Bounds on the spin states of a tetrahedron of two-orbital ions with eight electrons

The cluster has eight orbitals and eight electrons, with model parameters in eV:
- ions A, B, C and D: orbitals a and b at ε = 0; U = 4, J = 0.8
Each atom has Σ εᵢnᵢ + U Σ nᵢ↑nᵢ↓, plus Kanamori's (U − 5J/2)nᵢnⱼ − 2J Sᵢ·Sⱼ + J(c†ᵢ↑c†ᵢ↓cⱼ↓cⱼ↑ + h.c.) for each pair of its orbitals. The hopping −t Σσ (c†ᵢσ cⱼσ + h.c.) has t = 0.6 for A(a)–B(a), B(a)–C(a), C(a)–D(a), A(a)–D(a), A(a)–C(a) and B(a)–D(a); t = 0.15 for A(b)–B(b), B(b)–C(b), C(b)–D(b), A(b)–D(b), A(b)–C(b) and B(b)–D(b).

E(S) is this finite model's lowest energy with total spin S, measured from 6.4 eV, the rounded minimum without hopping. Which spin is lowest, and how much of the Hilbert space does a proof need?

Bounds are rounded outwards (lower ones down, upper ones up, after a tiny safety margin that can shift even round values). Unless stated otherwise, differences and percentages come from the printed numbers.

Write n(s) for an atom with n electrons and spin s. The atomic multiplets used below are
- A, B, C and D: 0(0) at 0; 1(1/2) at 0; 2(1) at 1.6; 2(0) at 3.2 and 4.8; 3(1/2) at 8; 4(0) at 16

Sort the states of spin S into classes by the multiplet on each atom, merging classes that differ by a symmetry of the bond pattern. If a state's parts have lengths xₖ, then ⟨H⟩ ≥ Σ fₖxₖ² − 2Σ τₖₗxₖxₗ, where fₖ is class k's atomic energy and τₖₗ, for l < k, is the norm of the hopping between two classes. So this comparison matrix's lowest eigenvalue bounds E(S) from below. H also conserves the parity of the electron count in each of {A(a), B(a), C(a), D(a)} and {A(b), B(b), C(b), D(b)}, so each parity sector can have its own matrix, and E(S) is at least the least of their bounds. Numerically a lowest state lies in (even, even) for S = 0 and 3. There the matrix has 29 classes for S = 0 and three classes for S = 3, of which the table lists the main ones. Hopping within a class lowers f by the amount shown.

class | A B C D | f | τ to earlier rows, S = 0 | τ to earlier rows, S = 3 | x² at the bound, S = 0 | true weight
1 | 2(1) 2(1) 2(1) 2(1) | 0 | – | – | 0.250 | 0.866
2 | 2(1) 2(1) 2(1) 2(0) | 1.6 | – | – | 0.129 | <10⁻⁵
3 | 2(1) 2(1) 2(0) 2(0) | 3.2 | – | no such state | 0.041 | 0.004
4 | 2(1) 2(1) 2(0) 2(0) | 4.8 | – | no such state | 0.025 | <10⁻⁵
5 | 3(1/2) 2(1) 2(1) 1(1/2) | 4.8 | 1.96 to 1, 1.51 to 2, 0.750 to 3, 0.875 to 4, 1.47 within | 1.24 to 1, 1.24 to 2, 1.70 within | 0.297 | 0.126
6 | 2(1) 2(1) 2(0) 2(0) | 6.4 | 0.618 to 5 | no such state | 0.005 | 0.0002
7 | 3(1/2) 2(1) 2(0) 1(1/2) | 6.4 | 1.51 to 2, 1.51 to 3, 0.972 to 4, 1.16 to 5, 1.08 within | no such state | 0.116 | 0.002
8 | 3(1/2) 2(0) 2(0) 1(1/2) | 8 | 1.07 to 3, 1.49 to 7, 1.06 within | no such state | 0.021 | 0.00003
9 | 3(1/2) 2(1) 2(0) 1(1/2) | 8 | 0.972 to 4, 0.875 to 5, 1.37 to 6, 0.549 to 7, 0.687 within | no such state | 0.024 | 0.0002
10 | 3(1/2) 2(0) 2(0) 1(1/2) | 9.6 | 1.07 to 4, 0.757 to 7, 0.860 to 8, 0.950 to 9, 0.902 within | no such state | 0.014 | <10⁻⁵
11 | 3(1/2) 3(1/2) 1(1/2) 1(1/2) | 9.6 | 1.93 to 5, 1.37 to 7, 1.19 to 8, 1.14 to 9, 1.50 to 10 | no such state | 0.044 | 0.001
12 | 3(1/2) 3(1/2) 2(1) 0(0) | 11.2 | 0.875 to 5, 0.618 to 7, 0.437 to 9, 0.750 to 11, 0.375 within | no such state | 0.007 | 0.0001
13 | 4(0) 2(1) 1(1/2) 1(1/2) | 11.2 | 0.875 to 5, 0.618 to 7, 0.437 to 9, 0.750 to 11, 0.375 within | no such state | 0.007 | 0.00007
14 | 3(1/2) 3(1/2) 2(0) 0(0) | 12.8 | 1.04 to 7, 0.875 to 8, 0.600 to 10, 0.875 to 11, 0.998 to 12, 0.750 within | no such state | 0.004 | <10⁻⁵
the rest | … | … | … | … | 0.016 | 0.0002

With their entries unrounded, the whole matrices' lowest eigenvalues are at least −2.132 and −0.526. Next, keep all states below a cut in f. Alone they give an upper bound. Keeping their coupling to the rest, whose own block is replaced by floors from its comparison matrix, gives a lower bound. For S = 0 the cuts keep 3, 11, 159, 1101 and 1554 of 1764 states. The last row is a verified diagonalization, and the others took 62 s in all.

method | E(0) | E(1) | E(2) | E(3)
classes by charge alone | ≥ −1.476 | ≥ −1.404 | ≥ −1.281 | ≥ −0.748
classes by multiplet | ≥ −2.411 | ≥ −2.437 | ≥ −1.750 | ≥ −0.582
classes by multiplet and parity | ≥ −2.132 | ≥ −2.144 | ≥ −1.485 | ≥ −0.526
cut at 1 eV | [−2.132, 0.001] | [−2.144, 0.001] | [−1.485, 0.001] | [−0.526, 0.001]
cut at 3 eV | [−2.132, 0.001] | [−2.144, 0.001] | [−1.485, 0.001] | [−0.507, 0.001]
cut at 6 eV | [−0.878, −0.709] | [−0.804, −0.659] | [−0.594, −0.562] | [−0.382, −0.381]
cut at 10 eV | [−0.746, −0.740] | [−0.692, −0.686] | [−0.581, −0.578] | [−0.382, −0.381]
cut at 16 eV | [−0.745, −0.744] | [−0.691, −0.690] | [−0.580, −0.579] | [−0.382, −0.381]
all states | [−0.7446, −0.7445] | [−0.6901, −0.6900] | [−0.5799, −0.5798] | [−0.3811, −0.3810]

For S = 0 the multiplet bound in the sector shown misses the last row's upper end by 1.3875 eV, or 186% of |E(0)|, which measures the gain from hopping. Making the true state's couplings between classes all negative accounts for 0.3% of the unrounded slack; that part is interference around loops of classes. Finer classes needn't help: for S = 0, 1 and 2, splitting the charge classes by multiplet lowers the bound. The ground state is a singlet, as the same diagonalization puts the spins not shown at or above −0.01 eV, and the triplet is 54.4 to 54.6 meV higher. Given its upper bound, the rows down to the cut at 10 eV already exclude the other spins shown. Comparing the bounds by multiplet and parity with each other would wrongly favour S = 1.

With every hopping scaled, the bound by multiplet and parity and a numerical eigenvector give these brackets.

factor | E(0) | E(1) | E(2) | E(3) | width/|E(0)|
0.25 | [−0.0557, −0.0495] | [−0.0502, −0.0447] | [−0.0392, −0.0350] | [−0.0221, −0.0201] | 13%
0.5 | [−0.276, −0.195] | [−0.250, −0.177] | [−0.194, −0.141] | [−0.100, −0.083] | 42%
1.5 | [−5.730, −1.558] | [−5.833, −1.469] | [−4.131, −1.295] | [−1.385, −0.970] | 268%
2 | [−9.821, −2.549] | [−9.916, −2.433] | [−7.148, −2.211] | [−2.515, −1.817] | 285%